Building a superpotential for a string-breaking potential for bottom–charm mesons, one function at a time

In the continuum in three dimensions, H = −0.4∇² + V(r), in GeV and GeV⁻¹, for a reduced mass of 1.25, with V(r) = −0.5/r + 4(1 − e^(−0.05r)). Bound the lowest level E with ℓ = 0 and with ℓ = 1 by factorizing H. Errors are relative to the binding energy below V(∞) = 4.

Bounds are rounded outwards (lower ones down, upper ones up). Errors come from the printed numbers, unless stated otherwise.

For ℓ = 0 and any φ(r), let A = d/dr − 1/r + φ. On reduced radial functions H = 0.4A†A + L, where L = V + 0.4(φ′ + 2φ/r − φ²), so E ≥ inf L (Barta), as A†A ≥ 0. If the solution of Au = 0 has a finite norm and energy, it gives the upper bound ⟨L⟩. Maximizing inf L is a convex problem. Of 27 candidate terms, each step adds the one that does best and can be rounded and proved in interval arithmetic, with near ties going to the shorter formula. A few of the others, picked by rank, are compared with it, using unrounded and uncertified optima. The tables give each step's bounds, L at a few radii, and the time to round and prove the lower bound. Errors are measured from the middle of the node count's interval.

1. Alone, a constant leaves an error of 2.2%. Using 1/(5 + r) instead would make it 1.7 times as large, and using e^(−0.2r) instead would make it 1.8 times as large. With φ = 0.9, L = 0.22/r + 3.676 − 4e^(−0.05r) ≥ 0.089, tightest at r ≈ 1.1. Here u = r exp(−0.9r).
2. Adding e^(−0.2r) removes 99% of the error. That gain would be 97% as large with r/√(25 + r²), 92% with 1/(5 + r) and under 1% with 1/r. With φ = 1.945 − 1.3147e^(−0.2r), L = 1.056/r + 2.48679 − 4e^(−0.05r) − 1.05176e^(−0.2r)/r + 2.1508492e^(−0.2r) − 0.691374436e^(−0.4r) ≥ 0.174, tightest at r ≈ 0.67 and 2.1. Here u = r exp(−1.945r − 6.5735e^(−0.2r)).
3. Adding r e^(−r²) removes 59% of the error. That gain would be 63% as large with r/(1 + r²), 42% with e^(−2r) and under 1% with 1/r. With φ = 1.953 − 1.3269e^(−0.2r) + 0.0043r e^(−r²), L = 1.0624/r + 2.4743164 − 4e^(−0.05r) − 1.06152e^(−0.2r)/r + 2.17930056e^(−0.2r) − 0.704265444e^(−0.4r) + 0.00516e^(−r²) − 0.00671832r e^(−r²) − 0.00344r²e^(−r²) + 0.004564536r e^(−r(0.2 + r)) − 0.000007396r²e^(−2r²) ≥ 0.17438, tightest at r ≈ 0.31, 1.1 and 2.3.

A validated node count gives 0.17464296 < E < 0.17464298.
step | lower | error | upper | error | L(0.2) | L(0.72) | L(1.4) | L(2.2) | L(4) | time
1 | 0.089 | 2.2% | 0.190 | 0.40% | 0.816 | 0.123 | 0.104 | 0.193 | 0.456 | 5 ms
2 | 0.174 | 0.017% | 0.1746463 | 0.000087% | 0.18229 | 0.17405 | 0.17437 | 0.17401 | 0.18457 | 30 ms
3 | 0.17438 | 0.0069% | 0.1746453 | 0.000061% | 0.17474 | 0.17453 | 0.17447 | 0.17441 | 0.18278 | 60 ms

Refitting without one term multiplies the final unrounded error by 420 (a constant), 180 (e^(−0.2r)) and 2.5 (r e^(−r²)).

For ℓ = 1, L = V + 0.4(φ′ + 4φ/r − φ²).

1. Alone, a constant leaves an error of 2.2%. Using 1/(10 + r) instead would make it 1.4 times as large, and using e^(−0.1r) instead would make it 1.5 times as large. With φ = 0.9, L = 0.94/r + 3.676 − 4e^(−0.05r) ≥ 0.519, tightest at r ≈ 2.3. Here u = r² exp(−0.9r).
2. Adding e^(−0.2r) removes 98% of the error. That gain would be 99% as large with r/(100 + r²). With φ = 1.78 − 1.456e^(−0.2r), L = 2.348/r + 2.73264 − 4e^(−0.05r) − 2.3296e^(−0.2r)/r + 2.189824e^(−0.2r) − 0.8479744e^(−0.4r) ≥ 0.5926, tightest at r ≈ 2.9. Here u = r² exp(−1.78r − 7.28e^(−0.2r)).
3. Adding r e^(−0.04r²) removes 73% of the error. That gain would be 91% as large with 1/(10 + r). With φ = 1.865 − 1.535e^(−0.2r) − 0.0179r e^(−0.04r²), L = 2.484/r + 2.60871 − 4e^(−0.05r) − 2.456e^(−0.2r)/r + 2.41302e^(−0.2r) − 0.0358e^(−0.04r²) + 0.0267068r e^(−0.04r²) + 0.0005728r²e^(−0.04r²) − 0.94249e^(−0.4r) − 0.0219812r e^(−0.04r(5 + r)) − 0.000128164r²e^(−0.08r²) ≥ 0.5936, tightest at r ≈ 1.6 and 3.6.

A validated node count gives 0.59397569 < E < 0.59397570.
step | lower | error | upper | error | L(0.7) | L(1.6) | L(2.5) | L(3.6) | L(6) | time
1 | 0.519 | 2.2% | 0.612 | 0.53% | 1.156 | 0.571 | 0.522 | 0.596 | 0.869 | 6 ms
2 | 0.5926 | 0.040% | 0.594005 | 0.00086% | 0.5941 | 0.5934 | 0.5929 | 0.5938 | 0.6264 | 20 ms
3 | 0.5936 | 0.011% | 0.5939774 | 0.000050% | 0.60044 | 0.59361 | 0.59378 | 0.59363 | 0.60213 | 90 ms

At step 3 the dual optimum (uncertified), the lowest-energy distribution that these terms can't rule out, puts probabilities 0.51 and 0.49 at r ≈ 1.62 and 3.60. Its ⟨r⟩ ≈ 2.59 and ⟨V⟩ ≈ 0.256 compare with the true 2.59 and 0.257.

These factorizations alone put the excitation energy between 0.41895 and 0.41960.